Second-order perturbation theory made rigorous: a lower bound on the ⁴S° energy of Se²⁷⁺

In Se²⁷⁺, N = 7 electrons move around a fixed nucleus of charge Z = 34. In atomic units their nonrelativistic Hamiltonian is H = Σ h_i + Σ 1/r_ij, with h = −½∇² − Z/r and the second sum over the 21 pairs. We bound E, the lowest energy with total spin S = 3/2, orbital angular momentum L = 0 and odd parity, in the continuum and not just in a basis set. H conserves those and the z components of S and L, so we fix them all. States and levels of H always mean those of this sector. Working is shown rounded, but the final bounds have been verified in interval arithmetic from the exact integrals. Bounds on E are rounded outwards, and the windows between them come from the printed numbers. Some other working uses unrounded values, so its last digits may not match, and a number printed as zero may only be small.

Shells and pairs
The levels of h are −Z²/2n², which is −578 for the K shell (1s) and −144.5 for the L shell (2s and 2p). Call everything orthogonal to them external, or X. There h ≥ −Z²/18 = −64.2. The lowest occupation of the shells is K²L⁵, with a one-electron energy of −(13/8)Z² = −1878.5. Its only ⁴S° term comes from the configuration 1s² 2s² 2p³. Call it Φ. Here are the hydrogenic pair states ψ, with the mean number of pairs that Φ has in each. The last column is the squared norm of the part of ψ/r₁₂ in which both electrons are external.
pair | number | ⟨r₁₂⟩ | ⟨1/r₁₂⟩ | both external
1s² ¹S | 1 | 0.06434 | 21.25 | 221
1s2s ¹S | 1 | 0.1815 | 7.882 | 42.0
1s2s ³S | 3 | 0.1842 | 6.390 | 1.14
1s2p ¹P° | 3/2 | 0.1502 | 8.836 | 21.8
1s2p ³P° | 9/2 | 0.1583 | 7.675 | 5.07
2s² ¹S | 1 | 0.2490 | 5.113 | 9.76
2s2p ¹P° | 3/2 | 0.1978 | 6.508 | 14.8
2s2p ³P° | 9/2 | 0.2619 | 4.516 | 1.84
2p² ¹S | 0 | 0.2009 | 7.371 | –
2p² ³P | 3 | 0.2123 | 5.578 | 4.17
2p² ¹D | 0 | 0.2078 | 6.295 | –
The pairs 2s² ¹S and 2p² ¹S have the same symmetry. The element between them is 0.05552 for r₁₂.

The upper bound
Summed over the pairs, the repulsion is 21.25 + 7.882 + 3·6.390 + (3/2)·8.836 + (9/2)·7.675 + 5.113 + (3/2)·6.508 + (9/2)·4.516 + 3·5.578 = 148.0, so the hydrogenic state has the energy −1730.5. With Z − q in place of Z in its orbitals, it has −(13/8)(Z² − q²) + 4.354(Z − q). That is least at q = 1.34, and gives E ≤ −1733.3. Hydrogenic orbitals with the separate charges 33.6 for 1s, 32.2 for 2s and 31.1 for 2p, made orthogonal in order of n, give E ≤ −1735.0.

Floors under the other states
Bazley's inequality says that 1/r₁₂ ≥ Π(Π r₁₂ Π)⁻¹Π for any projector Π on pair states. For each pair we may choose Π according to where the other electrons are, since that commutes with everything that acts on the pair. Take Π to project on the KK, KL or LL pair states, whichever makes the number of K electrons 2. The resulting Hamiltonian conserves the occupation of the shells. With two K electrons, each pair within the K and L shells keeps a repulsion of 1/⟨r₁₂⟩. The exception is 2s² ¹S with 2p² ¹S, whose 2 × 2 matrix has to be inverted. That gives them 4.280 and 5.303, with −1.183 between them. All other pairs keep nothing.

In K²L⁴X, the K and L electrons must have spin 1 or 2. Of such terms, 1s² 2s² 2p² with 1s² 2p⁴ ³P keeps the least repulsion, 15.54 + 5.510 + 3·5.430 + 6.656 + 3·6.318 + 4.280 + 5.055 + 3·3.818 + 4.710 = 88.5 in 1s² 2s² 2p², likewise 95.4 in 1s² 2p⁴, and −0.7 between them. The lower eigenvalue of that matrix is 88.4. In the same way, each other occupation that occurs in the sector has a floor under its energy.
occupation | one-electron energy ≥ | lowest term | repulsion kept | floor
K²L⁴X | −1798.2 | 1s² 2s² 2p² with 1s² 2p⁴ ³P | 88.4 | −1709.8
K²L³X² | −1717.9 | 1s² 2s² 2p with 1s² 2p³ ²P° | 62.5 | −1655.4
KL⁵X | −1364.7 | – | 0 | −1364.7
KL⁴X² | −1284.4 | – | 0 | −1284.4
L⁶X | −931.2 | – | 0 | −931.2
L⁵X² | −850.9 | – | 0 | −850.9
Of the remaining occupations that symmetry doesn't rule out, K²L²X³ has the lowest floor, −1596.3.
Φ itself keeps a repulsion of 118.9, for an energy of −1759.6. So far, then, E ≥ −1759.6.

Treating Φ exactly
We needn't give up any repulsion in Φ. Let μ = ⟨Φ|H|Φ⟩ = −1730.5, and let R = (H − μ)Φ be the residual. Divide the states orthogonal to Φ into parts, such that H is at least the operator that equals μ + g_c on part c, and let w_c be the squared norm of R in that part. For a state aΦ + Σ χ_c, completing the square in each χ_c gives
⟨H − μ + x⟩ ≥ x|a|² + Σ [2 Re(a⟨χ_c|R⟩) + (x + g_c)|χ_c|²] ≥ [x − Σ w_c/(x + g_c)]|a|².
So E ≥ μ − x whenever every x + g_c is positive and x ≥ Σ w_c/(x + g_c). This is the Feshbach–Schur, or Löwdin, bound. Each gap g_c is a floor less μ.

Since Φ is an eigenstate of Σ h_i, R is just the part of (Σ 1/r_ij)Φ that is orthogonal to Φ. Its weight in KL⁴X² is 42.0 + 3·1.14 + (3/2)·21.8 + (9/2)·5.07 = 101. Its weight in K²L⁴X can be estimated from the spherical mean Y(r) of the potential that an outer electron feels from the others. The external part of Y times its orbital has a squared norm of ⟨Y²⟩ less the part within K and L, which is 1505 − 1343 = 162 for 2s and 1742 − 1591 = 151 for 2p. That adds up to 777 over the outer electrons, and with exchange and the other moves it is 640. Its whole squared norm is the variance σ² = 1126, and the lowest gap is g = 20.6. Temple's inequality would give x = σ²/g = 54.5. Our inequality with a single part needs x(x + 20.6) = 1126, or x = 24.8. But not all of R lies at the lowest floor. With one part for each occupation, x = 17.9:
part | weight w | gap g | w/(x + g)
K²L⁴X | 640 | 20.6 | 16.6
K²L³X² | 52.8 | 75.1 | 0.6
KL⁵X | 106 | 365.8 | 0.3
KL⁴X² | 101 | 446.0 | 0.2
L⁶X | 4.41 | 799.3 | 0.0
L⁵X² | 221 | 879.5 | 0.2

Step 1
We can divide a part further by the hydrogenic shell n of its external electrons, counting the continuum as n = ∞. Beyond shell n, each has h ≥ −Z²/2(n + 1)². At each step we try separating the next shell wherever we can, as far as n = 4 for one external electron and n = 3 for two.

Fixing the angular momentum l of a lone external electron fixes the parity of the others and limits their L, which can rule out their lowest term. In each part of K²L⁴X that isn't yet divided by l, we try separating the l with the most weight among those that would raise the floor.

The Hamiltonian H′ behind the floors discards D = H − H′ ≥ 0, whose mean in Φ is Δ = 148.0 − 118.9 = 29.1. With P = |Φ⟩⟨Φ|, our bound amounts to dropping (1 − P)D(1 − P). If we drop (1 − τP)D(1 − τP) instead, R is multiplied by τ, and Φ loses (1 − τ)²Δ. Writing s = Σ w_c/(x + g_c), the condition becomes x ≥ (1 − τ)²Δ + τ²s, which at the best τ is x ≥ sΔ/(s + Δ).

Of the seven divisions that we try, we list the best two.
try | x falls by
separate n = 3 in K²L⁴X | 3.7
separate l = 0 in K²L⁴X | 0.2
use the discarded repulsion | 5.8
So we use the discarded repulsion. Then x = 12.2, with s = 20.9.

Step 2
Of the seven divisions that we try, we list the best three.
try | x falls by
separate n = 3 in K²L⁴X | 2.0
separate l = 0 in K²L⁴X | 0.1
separate n = 3 in K²L³X² | 0.1
So we separate n = 3 in K²L⁴X. Then x = 10.1, with:
part | weight w | gap g | w/(x + g)
K²L⁴X with n = 3 for X | 214 | 20.6 | 7.0
K²L⁴X with n ≥ 4 for X | 426 | 48.7 | 7.2

Step 3
The floors don't need any repulsion in Φ. So where Π would put a pair's electron back in the L shell to make K²L⁵, we can instead project on pairs with that electron in shell n = 3. The largest eigenvalue of r₁₂ is under 13.62/Z with a K partner and 16.81/Z with an L partner, so that shell's floor in K²L⁴X rises by 34(2/13.62 + 4/16.81) = 13.1. But Φ then keeps only its KK repulsion, so Δ grows to 132.5.

Of the eight divisions that we try, we list the best three.
try | x falls by
separate l = 0 in K²L⁴X with n = 3 for X | 0.1
separate n = 4 in K²L⁴X | 0.4
separate n = 3 in K²L³X² | 0.1
let the n = 3 electron of K²L⁴X feel the repulsion | −1.8
So we separate n = 4 in K²L⁴X. Then x = 9.7, with:
part | weight w | gap g | w/(x + g)
K²L⁴X with n = 4 for X | 60.3 | 48.7 | 1.0
K²L⁴X with n ≥ 5 for X | 366 | 61.7 | 5.1

Step 4
Of the eight divisions that we try, we list the best three.
try | x falls by
separate l = 0 in K²L⁴X with n = 3 for X | 0.1
separate l = 0 in K²L⁴X with n ≥ 5 for X | 0.0
separate n = 3 in K²L³X² | 0.1
let the n = 3 electron of K²L⁴X feel the repulsion | −1.4
We keep a try only if it lowers x by at least 0.2, before rounding. Here none does, so we stop.

The proof
Take x = 9.8. The lowest gap of any state is 20.6, so every x + g_c is positive, and Σ w_c/(x + g_c) = 214.40/30.441 + 60.326/58.539 + 365.76/71.544 + 52.804/84.863 + 105.51/375.56 + 101.01/455.84 + 4.4113/809.06 + 221.47/889.34 = 14.57. With Δ = 29.09, that makes sΔ/(s + Δ) = 9.71 ≤ x. So E ≥ μ − 9.8, with μ ≥ −1730.5.

Result
−1740.3 ≤ E ≤ −1735.0. The window of 5.3 is 3.6% of the hydrogenic state's repulsion, where Bazley's inequality alone left 24.6.